Searching for the best lower bound from a fixed number of operators: three As–H σ bonds of arsine

Arsine (AsH₃, SMILES [AsH3]). Bond lengths in Å: As–H2, As–H3, As–H4 1.50. We keep 6 electrons in 6 localized RHF/def2-SVP orbitals, and freeze the other 30. Filled in the mean field: 1 = σ(As–H2), 2 = σ(As–H3), 3 = σ(As–H4). Empty: 4 = σ*(As–H2), 5 = σ*(As–H4), 6 = σ*(As–H3).

Let a_p and b_p remove an up and a down electron from orbital p, and E_pq = a_p†a_q + b_p†b_q. Then H = Σ h_pq E_pq + ½ Σ (pq|rs) (E_pq E_rs − δ_qr E_ps) is defined by these rounded integrals, with h_pq = h_qp and (pq|rs) = (qp|rs) = (rs|pq). Any others are set to zero. That can drop small repulsion integrals, apart from their mean field, which we add to h. With that and the rounding, this H is only a model of the active space. Energies are in millihartree.
h11 = −2348, h22 = −2348, h33 = −2348, h44 = −1699, h55 = −1699, h66 = −1698, h12 = −111, h13 = −111, h14 = −52, h15 = −62, h16 = −62, h23 = −111, h24 = −62, h25 = −62, h26 = −52, h34 = −62, h35 = −52, h36 = −62, h45 = −12, h46 = −12, h56 = −12
(11|11) = 576, (11|22) = 303, (11|33) = 303, (11|44) = 487, (11|55) = 305, (11|66) = 305, (22|22) = 576, (22|33) = 303, (22|44) = 305, (22|55) = 305, (22|66) = 487, (33|33) = 576, (33|44) = 305, (33|55) = 487, (33|66) = 305, (44|44) = 462, (44|55) = 307, (44|66) = 307, (55|55) = 462, (55|66) = 307, (66|66) = 462
(12|12) = 10, (13|13) = 10, (14|14) = 120, (15|15) = 13, (16|16) = 13, (23|23) = 10, (24|24) = 13, (25|25) = 13, (26|26) = 120, (34|34) = 13, (35|35) = 120, (36|36) = 13, (45|45) = 14, (46|46) = 14, (56|56) = 14
(11|12) = 15, (11|13) = 15, (11|14) = −85, (11|15) = 14, (11|16) = 14, (11|24) = 24, (11|26) = 39, (11|34) = 24, (11|35) = 39, (11|45) = 18, (11|46) = 18, (22|12) = 15, (22|14) = 39, (22|16) = 24, (22|23) = 15, (22|24) = 14, (22|25) = 14, (22|26) = −85, (22|35) = 39, (22|36) = 24, (22|46) = 18, (22|56) = 18, (33|13) = 15, (33|14) = 39, (33|15) = 24, (33|23) = 15, (33|25) = 24, (33|26) = 39, (33|34) = 14, (33|35) = −85, (33|36) = 14, (33|45) = 18, (33|56) = 18, (44|12) = 7, (44|13) = 7, (44|14) = −69, (44|15) = 6, (44|16) = 6, (44|24) = 15, (44|26) = 41, (44|34) = 15, (44|35) = 41, (44|45) = 9, (44|46) = 9, (55|13) = 7, (55|14) = 41, (55|15) = 15, (55|23) = 7, (55|25) = 15, (55|26) = 41, (55|34) = 6, (55|35) = −69, (55|36) = 6, (55|45) = 9, (55|56) = 9, (66|12) = 7, (66|14) = 41, (66|16) = 15, (66|23) = 7, (66|24) = 6, (66|25) = 6, (66|26) = −69, (66|35) = 41, (66|36) = 15, (66|46) = 9, (66|56) = 9
(12|16) = 10, (12|24) = 10, (12|46) = 9, (13|15) = 10, (13|34) = 10, (13|45) = 9, (14|26) = 12, (14|35) = 12, (15|34) = 9, (15|45) = 11, (16|24) = 9, (16|46) = 11, (23|25) = 10, (23|36) = 10, (23|56) = 9, (24|46) = 11, (25|36) = 9, (25|56) = 11, (26|35) = 12, (34|45) = 11, (36|56) = 11

E₀ is the lowest energy of this finite-basis H for 6 electrons with total spin 0. ⟨H⟩ is linear in the moments γ_pq = ⟨E_pq⟩ and Γ(pq|rs) = ⟨E_pq E_rs⟩ − δ_qr γ_ps, the spin-free one- and two-electron reduced density matrices (RDMs). As H is real, we can take the state to be real, with γ_pq = γ_qp and Γ(pq|rs) = Γ(rs|pq) = Γ(qp|sr). Minimizing ⟨H⟩ over all values of the moments that meet a chosen set of necessary conditions is a semidefinite program, and gives a lower bound (the variational 2-RDM method, or bootstrap).

Our operators are the excitations E_pq, the triplet excitations M_pq = √6 b_p†a_q, the singlet pairs S_pq = b_q a_p + b_p a_q, the triplet pairs T_pq = √6 a_q a_p, the hole pairs S† and T†, and c_p = √2 a_p and c†. The square roots only clear fractions. Averaging a state over all directions of its spin leaves γ and Γ unchanged, so we always do so, for trial states too. Then γ and Γ determine the averages of our operators' products. Normal ordering gives
⟨M_pq†M_rs⟩ = 3δ_pr γ_qs − Γ(qp|rs) − 2Γ(qs|rp)
⟨S_pq†S_rs⟩ = Γ(pr|qs) + Γ(ps|qr)
For holes, add 2δ_pq w_rs + 2δ_rs w_pq − δ_ps w_rq − δ_rq w_ps to each Γ(pq|rs), where w = δ − γ.

The N-representability conditions that we impose are:
- Sum rules, two for the number of electrons and one for the total spin: Σ γ_pp = 6, Σ_r Γ(pq|rr) = 5γ_pq and Σ_r Γ(pr|rq) = −γ_pq.
- Box bounds: 0 ≤ γ_pp ≤ 2, 0 ≤ Γ(pp|qq) ≤ 4, and any other γ is within ±1 and Γ within ±2.
- ⟨A†A⟩ ≥ 0 for each single operator A above.
- The square O†O has ⟨O†O⟩ ≥ 0 for every real combination O of the operators in a chosen basis, so that their moment matrix ⟨A†B⟩ is positive semidefinite. It has a block for each type of operator, and the constant 1 counts as type E. Complete blocks give the P (S, T), Q (S†, T†) and G (E, M) conditions.

This H is small enough to diagonalize, so we do that first. To make a trial state, we take the main kets of the exact lowest state, and optimize and round their amplitudes. This trial state, which we don't normalize, gives an upper bound. In its kets, pq creates the singlet pair a_p†b_q† + a_q†b_p†, and pp creates a_p†b_p†.
ψ = 500|11 22 33⟩ − 51|11 22 55⟩ − 51|11 33 66⟩ − 51|22 33 44⟩ + 6|11 23 56⟩ + 6|12 33 46⟩ + 6|13 22 45⟩ + 5|11 55 66⟩ + 5|22 44 55⟩ + 5|33 44 66⟩ − 4|11 22 44⟩ − 4|11 22 66⟩ − 4|11 23 55⟩ − 4|11 23 66⟩ − 4|11 33 44⟩ − 4|11 33 55⟩ − 4|12 33 44⟩ − 4|12 33 66⟩ − 4|13 22 44⟩ − 4|13 22 55⟩ − 4|22 33 55⟩ − 4|22 33 66⟩ + 2|11 22 45⟩ + 2|11 22 56⟩ + 2|11 33 46⟩ + 2|11 33 56⟩ + 2|22 33 45⟩ + 2|22 33 46⟩
Its energy is U ≈ −8822.765, and its correlation energy, counted from its first ket, is 39. The orbitals hold 1.98, 1.98, 1.98, 0.02, 0.02 and 0.02 electrons. By the gap we mean U minus the lower bound, and by a gain or loss a rise or fall of the lower bound. We also solve with complete blocks beforehand, and use that bound and E₀ to judge our progress and decide when to stop.

We start with these operators in the basis:
Complete blocks: E, S, T, T†
The bound is then −8834.78.

We may add 9 operators, and want the smallest gap. We first choose them greedily. At each step we look for single operators or small groups that would rule out the current minimizer, and shortlist them, mainly by cheap estimates that use ψ. We try each candidate by solving again, and keep the one that raises the bound most per operator. Those that we show or work through are picked afterwards: the winner, and a sample that favours large gains and violations. Choices are made before rounding, and ties or very near ties are broken arbitrarily. Gains, losses and computed bounds follow from the rounded gaps, so a very small gain or loss shows as zero. Moments, matrix entries, weights and other diagnostics are each rounded from unrounded values, so they can disagree in the last digits, or show as zero when small. Numbers are computed in floating point unless they are called proved. Proved bounds are rounded outwards, and the windows between them come from the printed numbers, as do percentages. By the minimizer we mean the optimal moments, taken near their analytic centre if they aren't unique.

The dual solution is a certificate: it writes ⟨H⟩ as the bound plus nonnegative terms, such as weighted squares. A term's slack is its value in ψ, so the slacks add up to the gap and show where the bound, or ψ, falls short. In a tight certificate, an operator's square can therefore have a large weight only if the operator nearly annihilates ψ. A certificate's split into squares isn't unique, so squares that we quote in different places can come from different splits. If a square averages to −v at the minimizer, forcing it up to zero should raise the bound by about kv²/2, where k is its stiffness. A new operator often gains more than that, since it allows other squares too. One extra solve gives the stiffness of every square: 1/k = gᵀ(∇²Φ)⁻¹g, where g is the gradient of that average with respect to the independent moments, and Φ = −μ Σ log det is the interior-point solver's barrier, summed over the blocks and scalar inequalities, at the central path's point with μ = gap/200.

Step 1. The gap is 12.01. We try 12 candidates, and show 10.
Terms with most slack, taking at most one from each block: the square of E11 + E33 + 0.84 E44 − 4 + … with weight 200 has 1.4; the square of S44 + S55 + 0.98 S66 + 0.2 S45 + … with weight 53 has 0.9.
(a) The minimizer has Γ(15|34) = −0.14 (−0.02 in ψ; coefficient 18 in ⟨H⟩, counting every term with this moment). For A = M14, B = M35, C = M41 and D = M53,
⟨A†A⟩ = 3γ44 − 2Γ(11|44) − Γ(14|41) = 0.07
⟨A†B⟩ = −2Γ(13|54) − Γ(14|53) = 0.016, ⟨B†B⟩ = 3γ55 − 2Γ(33|55) − Γ(35|53) = 0.07
⟨A†C⟩ = −3Γ(14|14) = 0.73, ⟨B†C⟩ = −Γ(14|35) − 2Γ(15|34) = 0.32, ⟨C†C⟩ = 3γ11 − 2Γ(11|44) − Γ(14|41) = 5.88
⟨A†D⟩ = −Γ(14|35) − 2Γ(15|34) = 0.32, ⟨B†D⟩ = −3Γ(35|35) = 0.73, ⟨C†D⟩ = −2Γ(13|54) − Γ(14|53) = 0.02, ⟨D†D⟩ = 3γ33 − 2Γ(33|55) − Γ(35|53) = 5.88
So O = A + B − 0.2C − 0.2D has ⟨O†O⟩ = −0.20, against 0.10 in ψ.
Adding M14, M35, M41 and M53 would give the enlarged matrix the lowest eigenvalue −0.10, whose eigenvector's square has stiffness 240, which suggests a gain of 1.2. They gain 2.53.
(b) The minimizer has Γ(11|11) = 1.957 (1.976 in ψ) and Γ(14|14) = −0.24 (−0.20 in ψ; coefficient 120 in ⟨H⟩). For A = S11† and B = S44†,
⟨A†A⟩ = 4 − 4γ11 + 2Γ(11|11) = 0.036
⟨A†B⟩ = 2Γ(14|14) = −0.49, ⟨B†B⟩ = 4 − 4γ44 + 2Γ(44|44) = 3.94
So O = A + 0.1B has ⟨O†O⟩ = −0.023, against 0.0008 in ψ.
Adding S11† and S44† would give eigenvalue −0.023 and stiffness 960, so we expect 0.25. They gain 0.45.
(c) The minimizer has Γ(35|35) = −0.24 (−0.20 in ψ; coefficient 120 in ⟨H⟩) and Γ(33|55) = 0.011 (0.002 in ψ). For A = M35 and B = M53,
⟨A†A⟩ = 3γ55 − 2Γ(33|55) − Γ(35|53) = 0.068
⟨A†B⟩ = −3Γ(35|35) = 0.73, ⟨B†B⟩ = 3γ33 − 2Γ(33|55) − Γ(35|53) = 5.88
So O = A − 0.1B has ⟨O†O⟩ = −0.019, against 0.0027 in ψ.
Adding M35 and M53 would give eigenvalue −0.022 and stiffness 1500, so we expect 0.36. They gain 0.59.
Gains from other candidates: M14 and M41 → 0.59; M14, M41 and M53 → 1.40; M26 and M62 → 0.58; M33 and M55 → 0.30; M35, M41 and M53 → 1.40; S11†, S33†, S44† and S55† → 1.26; S33† and S55† → 0.45.
We keep M14, M35, M41 and M53. To see why M14 and M41 go together, note that M14|22 33 44⟩ = −M41|11 22 33⟩. These kets have amplitudes −51 and 500 in ψ, so they cancel in M14 − 0.1 M41. Its square averages to 0.0027 in ψ, against 0.064 for M14 alone. The new certificate has M41 in the square of M14 + 0.23 M35 − 0.12 M41 − 0.05 M53, with weight 60, and its cross terms with M41 supply 42 of the coefficient 120 of Γ(14|14) in ⟨H⟩.

Step 2. The gap is 9.48. We try 29 candidates, and show 7.
Slack in each block or other part of the certificate, leaving out any that rounds to zero: single operators 0.6, E 5.1, M 0.4, S 3.0, T 0.2, T† 0.2.
The off-diagonal moments that lower the minimizer's energy most, relative to ψ, are Γ(26|26) = −0.25 (−0.20 in ψ; coefficient 120 in ⟨H⟩), Γ(14|14) = −0.224 (−0.201 in ψ; coefficient 120 in ⟨H⟩), Γ(35|35) = −0.224 (−0.201 in ψ; coefficient 120 in ⟨H⟩) and Γ(22|26) = 0.015 (0.000 in ψ; coefficient −170 in ⟨H⟩).
The minimizer has Γ(22|22) = 1.956 (1.976 in ψ) and Γ(26|26) = −0.25 (−0.20 in ψ; coefficient 120 in ⟨H⟩). For A = S22† and B = S66†,
⟨A†A⟩ = 4 − 4γ22 + 2Γ(22|22) = 0.028
⟨A†B⟩ = 2Γ(26|26) = −0.49, ⟨B†B⟩ = 4 − 4γ66 + 2Γ(66|66) = 3.94
So O = A + 0.1B has ⟨O†O⟩ = −0.031, against 0.0008 in ψ.
Adding S22† and S66† would give eigenvalue −0.033 and stiffness 1100, so we expect 0.60. They gain 0.89.
Other candidates:
add | lowest eigenvector of the enlarged matrix | eigenvalue −v | eigenvector's square in ψ | k | kv²/2 | gain
M21 | 0.8 M35 − 0.5 M14 + 0.3 M21 − 0.08 M53 + … | −0.0042 | 0.0082 | 1400 | 0.01 | 0.05
M23 | 0.8 M14 − 0.5 M35 + 0.3 M23 − 0.08 M41 + … | −0.0042 | 0.0082 | 1400 | 0.01 | 0.05
M26 | 0.6 M26 + 0.6 M14 + 0.6 M35 − 0.1 M41 + … | −0.036 | 0.051 | 470 | 0.30 | 0.66
M26, M62 | 0.7 M26 + 0.5 M14 + 0.5 M35 − 0.1 M62 + … | −0.15 | 0.039 | 200 | 2.3 | 3.70
M34 | 0.9 M14 + 0.3 M34 + 0.2 M35 − 0.1 M41 + … | −0.0036 | 0.0034 | 2700 | 0.02 | 0.06
M62 | 0.7 M14 + 0.7 M35 − 0.09 M41 − 0.08 M62 + … | −0.038 | 0.027 | 2100 | 1.5 | 1.88
We keep M62, which moves an electron from σ(As–H3) to σ*(As–H3) and flips its spin.

Step 3. The gap is 7.60. We try 30 candidates, and show 8.
(a) The minimizer has Γ(22|66) = 0.017 (0.002 in ψ), Γ(26|26) = −0.236 (−0.201 in ψ; coefficient 120 in ⟨H⟩), γ22 = 1.97, γ66 = 0.029 and Γ(26|62) = 0.003. For O = M26 − 0.1 M62,
⟨O†O⟩ = [3γ66 − 2Γ(22|66) − Γ(26|62)] + 0.01[3γ22 − 2Γ(22|66) − Γ(26|62)] + 0.6Γ(26|26) = 0.050 + 0.059 − 0.142 = −0.033, against 0.0027 in ψ.
Adding M26 would give eigenvalue −0.069 and stiffness 360, so we expect 0.86. It gains 1.82.
(b) The minimizer has Γ(14|14) = −0.220 (−0.201 in ψ; coefficient 120 in ⟨H⟩) and Γ(13|44) = 0.009 (0.004 in ψ; coefficient 14 in ⟨H⟩). For A = M14, B = M34, C = M41 and D = M62,
⟨A†A⟩ = 3γ44 − 2Γ(11|44) − Γ(14|41) = 0.0815
⟨A†B⟩ = −2Γ(13|44) − Γ(14|43) = −0.0137, ⟨B†B⟩ = 3γ44 − 2Γ(33|44) − Γ(34|43) = 0.023
⟨A†C⟩ = −3Γ(14|14) = 0.6594, ⟨B†C⟩ = −3Γ(14|34) = −0.028, ⟨C†C⟩ = 3γ11 − 2Γ(11|44) − Γ(14|41) = 5.90
⟨A†D⟩ = −Γ(14|26) − 2Γ(16|24) = 0.197, ⟨B†D⟩ = −2Γ(24|36) − Γ(26|34) = −0.015, ⟨C†D⟩ = −2Γ(12|64) − Γ(14|62) = 0.02, ⟨D†D⟩ = 3γ22 − 2Γ(22|66) − Γ(26|62) = 5.88
So O = A + 0.4B − 0.1C − 0.03D has ⟨O†O⟩ = −0.0025, against 0.0034 in ψ.
Adding M34 would give eigenvalue −0.0038 and stiffness 2100, so we expect 0.02. It gains 0.05.
Gains from other candidates: M12 → 0.04; M15 → 0.05; M24 → 0.04; M25 → 0.04; M44 → 0.03; S22† and S66† → 1.06.
We keep M26, which moves an electron from σ*(As–H3) to σ(As–H3) and flips its spin. Note that M26|11 33 66⟩ = −M62|11 22 33⟩. These kets have amplitudes −51 and 500 in ψ, so they cancel in M26 − 0.1 M62. Its square averages to 0.0027 in ψ, against 0.064 for M26 alone. The new certificate has M26 in the square of M26 − 0.11 M62 + 0.04 M14 + 0.04 M35 + …, with weight 72, and its cross terms with M26 supply 48 of the coefficient 120 of Γ(26|26) in ⟨H⟩.

Step 4. The gap is 5.78. We try 44 candidates, and show 12.
Slack by part: single operators 0.5, E 3.0, M 0.5, S 1.4, T 0.2, T† 0.2.
(a) The minimizer has Γ(66|66) = 0.028 (0.021 in ψ) and Γ(16|65) = −0.005 (0.000 in ψ; coefficient 0 in ⟨H⟩). For A = M66, B = M15, C = M25 and D = M35,
⟨A†A⟩ = 3γ66 − 3Γ(66|66) = 0
⟨A†B⟩ = −Γ(15|66) − 2Γ(16|65) = 0.0080, ⟨B†B⟩ = 3γ55 − 2Γ(11|55) − Γ(15|51) = 0.021
⟨A†C⟩ = −Γ(25|66) − 2Γ(26|65) = −0.0005, ⟨B†C⟩ = −2Γ(12|55) − Γ(15|52) = −0.012, ⟨C†C⟩ = 3γ55 − 2Γ(22|55) − Γ(25|52) = 0.021
⟨A†D⟩ = −Γ(35|66) − 2Γ(36|65) = 0.006, ⟨B†D⟩ = −2Γ(13|55) − Γ(15|53) = −0.015, ⟨C†D⟩ = −2Γ(23|55) − Γ(25|53) = −0.015, ⟨D†D⟩ = 3γ55 − 2Γ(33|55) − Γ(35|53) = 0.077
So O = A − 0.6B − 0.4C − 0.3D has ⟨O†O⟩ = −0.010, against 0.0074 in ψ.
Adding M15, M25 and M66 would give eigenvalue −0.019 and stiffness 690, so we expect 0.12. They gain 0.25, and separately they gain 0.06, 0.06 and 0.06.
(b) The minimizer has Γ(55|55) = 0.028 (0.021 in ψ) and Γ(25|54) = −0.005 (0.000 in ψ; coefficient 0 in ⟨H⟩). For A = M55, B = M24 and C = M34,
⟨A†A⟩ = 3γ55 − 3Γ(55|55) = 0
⟨A†B⟩ = −Γ(24|55) − 2Γ(25|54) = 0.0079, ⟨B†B⟩ = 3γ44 − 2Γ(22|44) − Γ(24|42) = 0.021
⟨A†C⟩ = −Γ(34|55) − 2Γ(35|54) = 0.000, ⟨B†C⟩ = −2Γ(23|44) − Γ(24|43) = −0.012, ⟨C†C⟩ = 3γ44 − 2Γ(33|44) − Γ(34|43) = 0.02
So O = A − 0.4B − 0.2C has ⟨O†O⟩ = −0.0041, against 0.0042 in ψ.
Adding M24, M34 and M55 would give eigenvalue −0.019 and stiffness 690, so we expect 0.12. They gain 0.25, and separately they gain 0.06, 0.06 and 0.06.
Gains from other candidates: M11 → 0.03; M12 → 0.04; M15 and M25 → 0.16; M16 → 0.06; M24 and M34 → 0.16; M24, M34 and M66 → 0.25; M31 → 0.04; M33 → 0.03; S22†, S33† and S55† → 0.20; S22† and S66† → 0.06.
We keep M15, M25 and M66.

With 9 operators added, the bound is −8828.30 and the gap is 5.53.

Later choices can make earlier ones redundant, so we next try swaps. We take out each of the added operators in turn, try up to 20 likely others in its place, and list the best of them. For up to seven rounds we make the best swap, unless it gains very little. After the first round, a table may show only the best swap and a random sample of the others.

Swap 1. The gap is 5.53.
take out | gap without it | put in | gap then
M14 | 7.45 | M22 | 7.34
M15 | 5.64 | M36 | 5.55
M25 | 5.64 | M16 | 5.53
M26 | 7.44 | M22 | 6.92
M35 | 7.49 | M22 | 7.36
M41 | 8.63 | M16 | 8.53
M53 | 8.68 | M34 | 8.55
M62 | 8.62 | M22 | 8.30
M66 | 5.62 | M55 | 5.50
Without M66, the minimizer has Γ(55|55) = 0.027 (0.021 in ψ) and Γ(25|56) = −0.004 (0.000 in ψ; coefficient 22 in ⟨H⟩). For A = M55, B = M26 and C = M62,
⟨A†A⟩ = 3γ55 − 3Γ(55|55) = 0
⟨A†B⟩ = −2Γ(25|56) − Γ(26|55) = 0.0076, ⟨B†B⟩ = 3γ66 − 2Γ(22|66) − Γ(26|62) = 0.077
⟨A†C⟩ = −2Γ(25|56) − Γ(26|55) = 0.008, ⟨B†C⟩ = −3Γ(26|26) = 0.655, ⟨C†C⟩ = 3γ22 − 2Γ(22|66) − Γ(26|62) = 5.91
So O = A − 0.7B + 0.08C has ⟨O†O⟩ = −0.0072, against 0.0055 in ψ.
We swap M66 for M55.

Swap 2. The gap is 5.50.
take out | gap without it | put in | gap then
M14 | 7.42 | M33 | 7.33
M15 | 5.63 | M24 | 5.53
M25 | 5.63 | M16 | 5.53
M26 | 7.42 | M33 | 7.33
M35 | 7.51 | M33 | 6.97
M41 | 8.61 | M16 | 8.50
M53 | 8.70 | M33 | 8.37
M55 | 5.62 | M44 | 5.53
M62 | 8.60 | M24 | 8.50
These swaps would gain very little, if anything, so we stop.

A greedy search favours the blocks that it has already opened. So for each block that lacks more than 6 operators at the start, we also try filling it first, and using the others only once it stops gaining. In both stages we undo any last steps that gain little per operator. These are the operators picked, with the gap after each:
Block M first: we end with the same operators as the greedy search.
Block S† first: S11†, S33†, S44† and S55† → 10.75; S22† and S66† → 9.93; M14, M41 and M53 → 8.62.
We also try a beam search, with a tighter shortlist. It extends each basis by only its most promising candidates, and keeps the best four such bases of each size, counting those with equal gaps as one. It picks these, with the gap after each: M14 and M41 → 11.42; M26, M35, M53 and M62 → 5.78; M15 and M25 → 5.62; M55 → 5.50.

We can also work downwards, by completing blocks and then repeatedly dropping the new operators that the certificate needs least, until few enough are left:
blocks completed | new operators | gap with them all | left after pruning | gap
M | 36 | 4.32 | M14, M26, M33, M35, M41, M44, M53, M55, M62 | 5.59
all | 69 | 2.860 | M14, M26, M35, M41, M53, M62, S11†, S33†, S55† | 5.58
We also try completing block S†, but even that doesn't beat the greedy choice, so we don't prune it.

The best choice that we kept is M14, M15, M25, M26, M35, M41, M53, M55 and M62, with a gap of 5.50 against the greedy 5.53. It has 8 operators in common with the greedy choice.

Completing every block, which gives all of P, Q and G, would leave a gap of 2.860. Adding the T1 and T2 conditions as well, ⟨O†O + OO†⟩ ≥ 0 for every cubic O, would leave 0.213.

The sum-of-squares certificate for the conditions that we chose, rounded to rational numbers and verified in exact arithmetic, proves E₀ ≥ −8828.27. These are some of its main squares:
weight | operator | slack
282 | E33 + 0.96 E55 + 0.5 E11 − 3 + … | 0.4
210 | E11 + 0.93 E44 − 0.54 E14 − 2 + … | 0.4
154 | E35 + 0.3 E26 + 0.3 E14 + 0.17 E25 + … | 0.1
77 | M26 − 0.11 M62 − 0.1 M55 + 0.04 M14 + … | 0.2
76 | M14 − 0.11 M41 − 0.1 M55 + 0.04 M35 + … | 0.2
66 | M35 − 0.11 M53 + 0.1 M15 + 0.1 M25 + … | 0.1
The sum E33 + E55 counts the electrons in σ(As–H4) and σ*(As–H4) together, and that number fluctuates much less than its parts: its variance is 0.0016 in ψ, against 0.043 for E33 alone.
The sum E11 + E44 counts the electrons in σ(As–H2) and σ*(As–H2) together, and that number fluctuates much less than its parts: its variance is 0.0016 in ψ, against 0.043 for E11 alone.
Since E35 puts an electron into the nearly full σ(As–H4), it nearly annihilates ψ, and its square averages to only 0.021 there.

With the trial state, we have proved −8828.27 ≤ E₀ ≤ −8822.76, a window of 5.51, or 14% of ψ's correlation energy. Our earlier diagonalization gave E₀ ≈ −8822.97, so the lower bound is off by 5.30 and the upper by 0.21.